5 fermions (4 up, 1 down) with linear attraction and Coulomb repulsion in 3D

In the 3D continuum (ħ = 1), 5 fermions (4 up, 1 down) have H = Σ pᵢ²/2 + Σ (2/rᵢⱼ + rᵢⱼ), with 10 pairs. Bound the lowest energy E at zero total momentum.

Final and intermediate bounds are rounded outwards (lower ones down, upper ones up), with their coefficients rounded in the safe direction. Gaps come from the printed numbers.

1. Hall and Post's identity. At zero total momentum Σ pᵢ² = Σ (pᵢ − pⱼ)²/5, so H is 2/5 of a sum over pairs of h = −∇² + 5/r + 5r/2. Total spin at least 3/2 makes at least 3·5·3/8 + 15/8 = 15/2 of the 10 pairs triplets on average, and those are odd in r. Odd levels lie higher, so that least number is the worst case.

2. A Coulomb envelope. Positive powers of r are convex in 1/r, so they lie above their tangents, and −∇² − g/r ≥ −g²/(2ℓ + 2)² at angular momentum ℓ.
Touching at r = 1.58, h ≥ −∇² + 7.9 − 1.241/r ≥ 7.9 − 1.241²/4 ≥ 7.5149 for even pairs.
Touching at r = 1.9, h ≥ −∇² + 9.5 − 4.025/r ≥ 9.5 − 4.025²/16 ≥ 8.4874 for odd pairs.
So E ≥ 7.5149 + 3·8.4874 ≥ 32.977.

3. Local energies. If φu > 0 and Q = r(h − ε)(φu)/φ ≥ 0, then h ≥ ε at that angular momentum, by Barta's inequality. The polynomial u is the series solution of Q = 0, cut off and rounded down.
Even pairs are lowest at ℓ = 0.
ε = 7.7, φ = exp(−r): Q = −ru″ − (2 − 2r)u′ + (7 − 8.7r + 2.5r²)u.
Then u = 1 + 3.5r gives Q ≥ 22.8r − 28.0r² + 8.75r³ ≥ 0, as 28.0² ≤ 4·22.8·8.75.
ε = 8.0, φ = exp(−2r): Q = −ru″ − (2 − 4r)u′ + (9 − 12r + 2.5r²)u.
Then u = 1 + 4.5r + 7.7r² + 6.6r³ gives Q ≥ 0.3r + 0.2r² + 57.4r³ − 60.0r⁴ + 16.5r⁵ ≥ 0, as 60.0² ≤ 4·57.4·16.5.
ε = 8.23, φ = exp(−2.3r): Q = −ru″ − (2 − 4.6r)u′ + (9.6 − 13.52r + 2.5r²)u.
Then u = 1 + 4.8r + 9.10r² + 9.05r³ + 5.03r⁴ gives Q ≥ 0.04r + 0.084r² + 0.138r³ + 41.23r⁴ − 45.39r⁵ + 12.57r⁶ ≥ 0, as 45.39² ≤ 4·41.23·12.57.
Odd pairs are lowest at ℓ = 1.
ε = 8.5, φ = r·exp(−1.2r): Q = −ru″ − (4 − 2.4r)u′ + (9.8 − 9.94r + 2.5r²)u.
Then u = 1 + 2.4r gives Q ≥ 0.2 + 19.3r − 21.4r² + 6r³ ≥ 0, as 21.4² ≤ 4·19.3·6.
ε = 8.8, φ = r·exp(−1.8r): Q = −ru″ − (4 − 3.6r)u′ + (12.2 − 12.04r + 2.5r²)u.
Then u = 1 + 3.05r + 3.61r² gives Q ≥ 0.05r + 35.81r² − 35.84r³ + 9.025r⁴ ≥ 0, as 35.84² ≤ 4·35.81·9.025.
ε = 8.93, φ = r·exp(−2.2r): Q = −ru″ − (4 − 4.4r)u′ + (13.8 − 13.77r + 2.5r²)u.
Then u = 1 + 3.45r + 4.90r² + 3.65r³ gives Q ≥ 0.02r + 0.0335r² + 39.70r³ − 38.02r⁴ + 9.125r⁵ ≥ 0, as 38.02² ≤ 4·39.70·9.125.
The first polynomials give E ≥ 7.7 + 3·8.5 = 33.2, and the last E ≥ 8.23 + 3·8.93 = 35.02.

4. A trial state. Fill the unit oscillator's orbitals, labelled by Cartesian quanta: (0,0,0) (1,0,0) (0,1,0) (0,0,1) for spin up; (0,0,0) for spin down. The pair distribution follows from the form factors ⟨a|e^(ik·r)|b⟩, quoted without e^(−x/2), where x = k²/2. Each mode contributes the Laguerre polynomial Lₙ(y) on the diagonal, and the squared modulus (m!/n!)y^(n−m)[Lₘ^(n−m)(y)]² between m < n quanta, with y half the square of that component of k. The squared form factors between different orbitals average to x/3 for (0,0,0)(1,0,0), (0,0,0)(0,1,0), (0,0,0)(0,0,1); x²/15 for (1,0,0)(0,1,0), (1,0,0)(0,0,1), (0,1,0)(0,0,1).
Averaged over directions, the square of the diagonal form factors' sum is 25 − 10x + x².
Exchange removes the sum of all squared moduli, 4 + x² (spin up) and 1 (spin down).
Halving the rest, Σ⟨e^(ik·rᵢⱼ)⟩ = (10 − 5x)e^(−x). By Fourier transformation, xʲe^(−x) adds to ⟨rˢ⟩ the Gaussian's value times (−s/2)(1 − s/2)…(j − 1 − s/2).
In Σ⟨1/rᵢⱼ⟩ the powers of x count as 1, 1/2 times √(2/π), which gives (10 − 5/2)·√(2/π) ≤ 5.9842.
In Σ⟨rᵢⱼ⟩ the powers of x count as 1, −1/2 times 2√(2/π), which gives (10 + 5/2)·2√(2/π) ≤ 19.948.
No particle can lose a quantum, so the centre of mass is in its ground state, and the relative motion has the oscillator energy 3 + 6 = 9, half of it kinetic.

5. The upper bound. Stretching that state by t gives ⟨H⟩ ≤ 9/(2t²) + 11.969/t + 19.948t. At t = 1.02, E ≤ 36.407.

Result: 35.02 ≤ E ≤ 36.407. Relative to the trial state's kinetic energy, (9/2)/1.02² ≈ 4.33, the gaps are 79.2% (Coulomb envelope), 74.1% (first polynomial) and 32.0% (last polynomial). The pair's numerical solution, which guided each ε, would give 36.064 (uncertified).

Second case. 5 fermions (4 up, 1 down) have H = Σ pᵢ²/2 + Σ (4/rᵢⱼ + rᵢⱼ), with 10 pairs.

1. Hall and Post's identity. At zero total momentum Σ pᵢ² = Σ (pᵢ − pⱼ)²/5, so H is 2/5 of a sum over pairs of h = −∇² + 10/r + 5r/2. Total spin at least 3/2 makes at least 3·5·3/8 + 15/8 = 15/2 of the 10 pairs triplets on average, and those are odd in r.

2. A Coulomb envelope.
Touching at r = 2.1, h ≥ −∇² + 10.5 − 1.025/r ≥ 10.5 − 1.025²/4 ≥ 10.2373 for even pairs.
Touching at r = 2.32, h ≥ −∇² + 11.6 − 3.456/r ≥ 11.6 − 3.456²/16 ≥ 10.8535 for odd pairs.
So E ≥ 10.2373 + 3·10.8535 ≥ 42.797.

3. Local energies.
Even pairs are lowest at ℓ = 0.
ε = 10.4, φ = exp(−r): Q = −ru″ − (2 − 2r)u′ + (12 − 11.4r + 2.5r²)u.
Then u = 1 + 6r gives Q ≥ 72.6r − 65.9r² + 15r³ ≥ 0, as 65.9² ≤ 4·72.6·15.
ε = 10.7, φ = exp(−1.6r): Q = −ru″ − (2 − 3.2r)u′ + (13.2 − 13.26r + 2.5r²)u.
Then u = 1 + 6.6r + 15.8r² + 18.7r³ gives Q ≥ 0.18r + 0.264r² + 233.3r³ − 208.5r⁴ + 46.75r⁵ ≥ 0, as 208.5² ≤ 4·233.3·46.75.
ε = 10.97, φ = exp(−2.6r): Q = −ru″ − (2 − 5.2r)u′ + (15.2 − 17.73r + 2.5r²)u.
Then u = 1 + 7.6r + 22.88r² + 37.79r³ + 38.86r⁴ + 26.20r⁵ + 11.54r⁶ gives Q ≥ 0.03r + 0.0696r³ + 0.1433r⁴ + 0.2472r⁵ + 168.08r⁶ − 139.11r⁷ + 28.85r⁸ ≥ 0, as 139.11² ≤ 4·168.08·28.85.
Odd pairs are lowest at ℓ = 1.
ε = 10.9, φ = r·exp(−r): Q = −ru″ − (4 − 2r)u′ + (14 − 11.9r + 2.5r²)u.
Then u = 1 + 3.5r gives Q ≥ 44.1r − 39.2r² + 8.75r³ ≥ 0, as 39.2² ≤ 4·44.1·8.75.
ε = 11.2, φ = r·exp(−2r): Q = −ru″ − (4 − 4r)u′ + (18 − 15.2r + 2.5r²)u.
Then u = 1 + 4.5r + 8.38r² + 8.44r³ gives Q ≥ 0.06r² + 137.0r³ − 107.4r⁴ + 21.1r⁵ ≥ 0, as 107.4² ≤ 4·137.0·21.1.
ε = 11.42, φ = r·exp(−2.7r): Q = −ru″ − (4 − 5.4r)u′ + (20.8 − 18.71r + 2.5r²)u.
Then u = 1 + 5.2r + 11.7r² + 15.2r³ + 12.7r⁴ + 7.08r⁵ + 2.57r⁶ gives Q ≥ 0.53r + 1.328r² + 0.893r³ + 0.138r⁴ + 0.027r⁵ + 36.00r⁶ − 30.39r⁷ + 6.425r⁸ ≥ 0, as 30.39² ≤ 4·36.00·6.425.
The first polynomials give E ≥ 10.4 + 3·10.9 = 43.1, and the last E ≥ 10.97 + 3·11.42 = 45.23.

4. A trial state. As in the last case.

5. The upper bound. Stretching that state by t gives ⟨H⟩ ≤ 9/(2t²) + 23.937/t + 19.948t. At t = 1.25, E ≤ 46.965.

Result: 45.23 ≤ E ≤ 46.965. Relative to the trial state's kinetic energy, (9/2)/1.25² = 2.88, the gaps are 145% (Coulomb envelope), 134% (first polynomial) and 60.2% (last polynomial). The pair's numerical solution would give 45.894 (uncertified).